The monomer–dimer gas on the fluorite net

The infinite fluorite net has sites A, B and C in each cell (r₁,r₂,r₃). The bonds are A–B, A–B(−1,0,0), A–B(0,−1,0), A–B(0,0,−1), B–C, B–C(−1,0,0), B–C(0,−1,0), B–C(0,0,−1) and their translates, where a bare letter means cell 0. Dimers cover bonds, no two sharing a site, with activity z = 1. Bound the pressure p = lim (ln Z)/N per site.

Bounds are rounded outwards (lower ones down, upper ones up). Gaps and percentages come from the printed numbers.

By Heilmann–Lieb the matching polynomial's roots are real, with squares x ≤ 4(8 − 1) = 28. So p is the mean of g(x) = ½ ln(1 + x), whose derivatives alternate in sign. By Godsil, ⟨xᵏ⟩ counts closed walks of length 2k on the tree of self-avoiding paths.

From A or C, the paths of 1, 2, … steps number 4, 28, 84, 576, 1656, and the closed walks of 2, 4, … steps 4, 4² + 4×7 = 44, 4³ + 2×4×28 + 4×7² + 84 = 568, then 8000 and 118864.
From B, the paths of 1, 2, … steps number 8, 24, 168, 480, 3312, and the closed walks of 2, 4, … steps 8, 8² + 8×3 = 88, 8³ + 2×8×24 + 8×3² + 168 = 1136, then 16000 and 237728.
With six rings of 4 bonds per cell, the mean first departs from that on the tree of all non-reversing paths at k = 4: 32048/3 − 8×6/3 = 32000/3.

For k = 0, 1, …, the moments mₖ = ⟨xᵏ⟩ begin 1, 16/3, 176/3, 2272/3, 32000/3, 475456/3, 7323008/3, 115739584/3. The means of (28 − x)xᵏ begin 68/3, 272/3, 2656/3, 31616/3, 420544/3, 5989760/3.

A Gauss, Radau or Lobatto rule replaces the spectrum by a few weighted nodes with the same moments up to order K, fixing none, one or both ends of x's range as nodes. The others are the roots of a polynomial that is orthogonal under the weight which vanishes at those ends. The rule integrates a Hermite interpolant of g, whose remainder has one sign, so rules with a node at 0 give lower bounds and the others upper bounds.
K = 1: Lobatto gives (17/21) g(0) + (4/21) g(28), so p ≥ 0.320.
   Gauss gives g(16/3), so p ≤ 0.923.
K = 2: Radau gives (17/33) g(0) + (16/33) g(11), so p ≥ 0.602.
   Radau gives (17/18) g(4) + (1/18) g(28) ≈ 0.760 + 0.094, so p ≤ 0.854.
K = 3: Lobatto gives (119/249) g(0) + 0.5092 g(166/17) + (2/155) g(28) ≈ 0 + 0.6050 + 0.0217, so p ≥ 0.626.
   Gauss, from the roots of 17x² − 250x + 336, gives 0.6724 g(1.496) + 0.3276 g(13.21) ≈ 0.308 + 0.435, so p ≤ 0.743.
K = 4: Radau, from the roots of 7x² − 146x + 612, gives (61/153) g(0) + 0.40215 g((73 − √1045)/7) + 0.19916 g((73 + √1045)/7) ≈ 0 + 0.386 + 0.276, so p ≥ 0.662.
   Radau, from the roots of 833x² − 11152x + 12072, gives 0.62950 g(1.1879) + 0.36635 g(12.200) + 0.0041486 g(28) ≈ 0.24643 + 0.47263 + 0.00698, so p ≤ 0.727.
K = 5: Lobatto, from the roots of 503x² − 9901x + 38214, gives 0.3867 g(0) + 0.3848 g(5.271) + 0.2276 g(14.41) + 0.0008939 g(28) ≈ 0 + 0.3532 + 0.3112 + 0.0015, so p ≥ 0.665.
   Gauss, from the roots of 61x³ − 1469x² + 8226x − 3888, gives 0.5027 g(0.5199) + 0.3465 g(7.757) + 0.1508 g(15.80) ≈ 0.105 + 0.376 + 0.213, so p ≤ 0.694.
K = 6: Radau, from the roots of 81x³ − 2480x² + 21964x − 51444, gives 0.3587 g(0) + 0.2935 g(3.704) + 0.2439 g(10.36) + 0.1039 g(16.56) ≈ 0 + 0.227 + 0.296 + 0.149, so p ≥ 0.672.
   Radau, from the roots of 51727x³ − 1182694x² + 6132166x − 2384040, gives 0.4808 g(0.4226) + 0.3448 g(7.117) + 0.1741 g(15.32) + 0.0002932 g(28) ≈ 0.085 + 0.361 + 0.243 + 0.0005, so p ≤ 0.690.

Gaps are relative to the last row's midpoint, p ≈ 0.675, and K = 9 is skipped.
K | p ≥ | p ≤ | gap/p
6 | 0.672 | 0.690 | 2.7%
7 | 0.6731 | 0.6801 | 1.0%
8 | 0.6744 | 0.6789 | 0.67%
10 | 0.6749 | 0.6761 | 0.18%
11 | 0.67499 | 0.67541 | 0.062%
These rules and 11 exact moments took 2 s. The Mayer series begins 8/3 − 44/3 + 1136/9 − 4000/3 ≈ −1219, with growing terms. Over a range of z, K = 8 gives:
z | p ≥ | p ≤
1/4 | 0.337189 | 0.337270
1/2 | 0.49225 | 0.49304
1 | 0.6744 | 0.6789
2 | 0.875 | 0.892
4 | 1.089 | 1.132
10 | 1.381 | 1.491

The covered share of the sites is ρ = ⟨zx/(1 + zx)⟩. Its derivatives in x alternate too, and the rules without the top node are Padé approximants. These are the first few.
ρ ≤ 16z/(3 + 16z) ≤ 0.8422
ρ ≥ 16z/(3 + 33z) ≥ 0.4444
ρ ≤ (272z + 1008z²)/(51 + 750z + 1008z²) ≤ 0.7076
ρ ≥ (112z + 1104z²)/(21 + 438z + 1836z²) ≥ 0.5298
ρ ≤ (976z + 12768z² + 11664z³)/(183 + 4407z + 24678z² + 11664z³) ≤ 0.6208
K = 11 gives 0.5590 ≤ ρ ≤ 0.5614. The Bethe approximation, which ignores rings, gives p ≈ 0.67467, and that lies 0.047% of p below the lower bound.